Degenerate orbitals and ferromagnetism on a graph of eight sites and 14 bonds

N electrons have the one-particle Hamiltonian T for each spin, and a repulsion U > 0 on every site. Find the lowest eigenvalue E₀ and all ground states for
  (a) T = (c₁†c₂ + c₁†c₃ + c₁†c₄ + c₂†c₃ + c₂†c₅ + c₃†c₄ + c₃†c₅ + c₄†c₆ + c₄†c₇ + c₅†c₆ + c₅†c₈ + c₆†c₇ + c₆†c₈ + c₇†c₈ + h.c.); N = 2
  (b) T = (c₁†c₂ − c₁†c₃ + 2c₁†c₄ − 2c₂†c₃ + 4c₂†c₅ − 2c₃†c₄ − 2c₃†c₅ + c₄†c₆ − c₄†c₇ + c₅†c₆ + c₅†c₈ − c₆†c₇ + c₆†c₈ − 2c₇†c₈ + h.c.) + 3c₂†c₂ + 3c₄†c₄ + 3c₅†c₅ + 3c₇†c₇; N = 2
  (c) T = (2c₁†c₂ − c₁†c₃ − c₁†c₄ + c₂†c₃ + c₂†c₅ + c₃†c₄ + c₃†c₅ + 2c₄†c₆ + c₄†c₇ − c₅†c₆ + c₅†c₈ + 2c₆†c₇ − c₆†c₈ + c₇†c₈ + h.c.) + 3c₂†c₂ + 3c₆†c₆; N = 2
  (d) T = (−c₁†c₂ − c₁†c₃ + c₁†c₄ + c₂†c₃ − c₂†c₅ − c₃†c₄ − c₃†c₅ + c₄†c₆ + c₄†c₇ + c₅†c₆ − c₅†c₈ + c₆†c₇ − c₆†c₈ + c₇†c₈ + h.c.); N = 2

(a) With b = c₁ + c₂, c₁ + c₃ + c₄, c₂ + c₃ + c₅, c₄ + c₆ + c₇, c₅ + c₆ + c₈, c₇ + c₈, Σ b†b has T's hoppings and the diagonal (2, 2, 2, 2, 2, 2, 2, 2). So T = Σ b†b − 2Σ c†c, and as the squares and the repulsion are nonnegative, E₀ ≥ −2N = −4. Equality requires that no site is doubly occupied, and that all electrons are in orbitals that every b annihilates. These are spanned by
  φ₁ = (0, 0, 1, −1, −1, 1, 0, 0)
  φ₂ = (−1, 1, 0, 1, −1, 0, −1, 1)
Filling each with spin up reaches the bound. Sites 6 and 8 belong to one orbital each, so in a ground state each orbital has just one electron. Where two orbitals overlap, avoiding double occupancy then makes their spins symmetric (Mielke and Tasaki). Some of the overlaps link φ₁ and φ₂ at site 4, so the ground states are one multiplet of spin 1, at E₀ = −4.

(b) With b = c₁ + c₂, c₁ − c₃ + 2c₄, 2c₂ − c₃ + 2c₅, c₄ + c₆ − c₇, c₅ + c₆ + c₈, 2c₇ − c₈, Σ b†b has T's hoppings and the diagonal (2, 5, 2, 5, 5, 2, 5, 2). So T = Σ b†b − 2Σ c†c, and E₀ ≥ −2N = −4. The null orbitals are
  φ₁ = (0, 0, −2, −1, −1, 1, 0, 0)
  φ₂ = (−2, 2, 0, 1, −2, 0, 1, 2)
Sites 6 and 8 belong to one orbital each. Some of the overlaps link φ₁ and φ₂ at site 4, so the ground states are one multiplet of spin 1, at E₀ = −4.

(c) With b = c₁ + 2c₂, c₁ − c₃ − c₄, c₂ + c₃ + c₅, c₄ + 2c₆ + c₇, c₅ − c₆ + c₈, c₇ + c₈, Σ b†b has T's hoppings and the diagonal (2, 5, 2, 2, 2, 5, 2, 2). So T = Σ b†b − 2Σ c†c, and E₀ ≥ −2N = −4. The null orbitals are
  φ₁ = (−6, 3, −4, −2, 1, 1, 0, 0)
  φ₂ = (4, −2, 3, 1, −1, 0, −1, 1)
Sites 6 and 8 belong to one orbital each. Some of the overlaps link φ₁ and φ₂ at site 1, so the ground states are one multiplet of spin 1, at E₀ = −4.

(d) With b = c₁ − c₂, c₁ − c₃ + c₄, c₂ + c₃ − c₅, c₄ + c₆ + c₇, c₅ + c₆ − c₈, c₇ + c₈, Σ b†b has T's hoppings and the diagonal (2, 2, 2, 2, 2, 2, 2, 2). So T = Σ b†b − 2Σ c†c, and E₀ ≥ −2N = −4. The null orbitals are
  φ₁ = (0, 0, −1, −1, −1, 1, 0, 0)
  φ₂ = (0, 0, 1, 1, 1, 0, −1, 1)
Sites 6 and 8 belong to one orbital each. Some of the overlaps link φ₁ and φ₂ at site 3, so the ground states are one multiplet of spin 1, at E₀ = −4.